A one-dimensional cluster A₂B₂ with contact forces

The real line holds two bosons A of mass 1 and two bosons B of mass 2. H = Σpᵢ²/2mᵢ + Σgᵢⱼδ(xᵢ − xⱼ) over six pairs (ħ = 1), where g(AA) = −4, g(AB) = −1 and g(BB) = 1. Is A₂B₂ stable, and where is the bottom E of its spectrum?

Decimal bounds, including those on the margin of stability, are rounded outwards (lower ones down, upper ones up). Percentages come from the printed bounds.

A pair of reduced mass μ has the cusp exp(−κ|x|), with κ = −μg: κ(AA) = 4 × 1/2 = 2, κ(AB) = 1 × 2/3 = 2/3 and κ(BB) = −1 × 1 = −1. So A₂ is bound at −½ × 2 × 4 = −4 and AB is bound at −½ × 2/3 × 1 = −1/3.

Hall–Post: the internal kinetic energy is the sum of the pairs' relative ones with weights (mᵢ + mⱼ)/6, and each weight divides that pair's energy. Dropping the BB repulsion leaves E ≥ −4/(1/3) − 4 × (1/3)/(1/2) = −44/3 ≥ −14.6667.

Barta: E is at least the least Hψ/ψ of any positive ψ. The product ψ of the six cusps cancels every δ, and decays in each gap at the rate a = Σκ of the pairs spanning it. With vᵢ = −∂ᵢ ln ψ/mᵢ, the four orderings up to reflection have
ordering | a | v | Hψ/ψ = −Σ½mv² | probability
AABB | 10/3, 8/3, 1/3 | −10/3, 2/3, 7/6, 1/6 | −50/9 − 2/9 − 49/36 − 1/36 = −43/6 | 35/277
ABAB | 10/3, 7/3, 1/3 | −10/3, 1/2, 2, 1/6 | −50/9 − 1/4 − 2 − 1/36 = −47/6 | 40/277
ABBA | 10/3, 7/3, 10/3 | −10/3, 1/2, −1/2, 10/3 | −50/9 − 1/4 − 1/4 − 50/9 = −209/18 | 2/277
BAAB | 1/3, 7/3, 1/3 | −1/6, −2, 2, 1/6 | −1/36 − 2 − 2 − 1/36 = −73/18 | 200/277
The least value, in ABBA, proves E ≥ −209/18 ≥ −11.6112. The probabilities go as 1/Πa, halved for ABBA and BAAB with no separate mirror image, and averaging gives E ≤ −2797/554 ≤ −5.0487.

The v need not be a gradient. Squaring ∂ᵢ + mᵢvᵢ proves E ≥ −max Σ½mv² whenever the separation speeds of two neighbours, before and after their exchange, add up to at least −2g: 8 for AA, 2 for AB and −2 for BB. The optimum rounds to this, with v reversed and negated in mirror images.
ordering | v | Σ½mv²
AABB | −3.14, 0.86, 1.07, 0.07 | 6.4494
ABAB | −2.99, −0.1, 1.69, 0.75 | 6.4706
ABBA | −2.44, 0.5, −0.5, 2.44 | 6.4536
BAAB | −1.11, −2, 2, 1.11 | 6.4642
In AABB, for instance, AA has 2 × 4 = 8, AB has 0.21 + 1.79 = 2 with ABAB and BB has 2 × (−1) = −2. Hence E ≥ −6.4706.

For an upper bound, let the rate in a gap depend freely on the two groups that it separates: a = 3.2 for A–AB₂, 1.3 for B–A₂B, 2.7 for A₂–B₂ and 3.2 for AB–AB.
ordering | probability | v | Σ½mv² | contacts Σga
AABB | 0.3275 | −3.2, 0.5, 0.7, 0.65 | 6.158 | −12.8 − 2.7 + 1.3 = −14.2
ABAB | 0.2763 | −3.2, 0, 1.9, 0.65 | 7.348 | −3.2 − 3.2 − 1.3 = −7.7
ABBA | 0.0561 | −3.2, 0, 0, 3.2 | 10.24 | −3.2 + 3.2 − 3.2 = −3.2
BAAB | 0.3401 | −0.65, −1.9, 1.9, 0.65 | 4.455 | −1.3 − 12.8 − 1.3 = −15.4
The unrounded entries give E ≤ −6.0582, and sums of 3, 8 and 24 such functions, with identical particles told apart and then symmetrized, give −6.1269, −6.1771 and −6.1850 (1.4 s).

Against E ≤ −6.1850, relative gaps are 137% for Hall–Post, 88% for Barta and 4.4% for the unrounded v, whose bound is −6.4591 (10 ms). Dropping the BB repulsion lowers that to −6.979. Uncertified, the optimum's multipliers (and the trial state) give probability 0.413 (0.347) to AABB, 0.297 (0.297) to ABAB and 0.200 (0.292) to BAAB, the trial state's three likeliest orderings, while ⟨δ⟩ is 2.14 (2.13) for AA, 1.14 (1.09) for AB and 0.19 (0.50) for BB.

The same bound on the fragments gives thresholds of at least −5.4036 for B + A₂B, −4 for A₂ + B₂, at least −0.6724 for A + AB₂ and −2/3 for AB + AB. So A₂B₂ is stable, by at least 0.7814, or about 13% of |E|.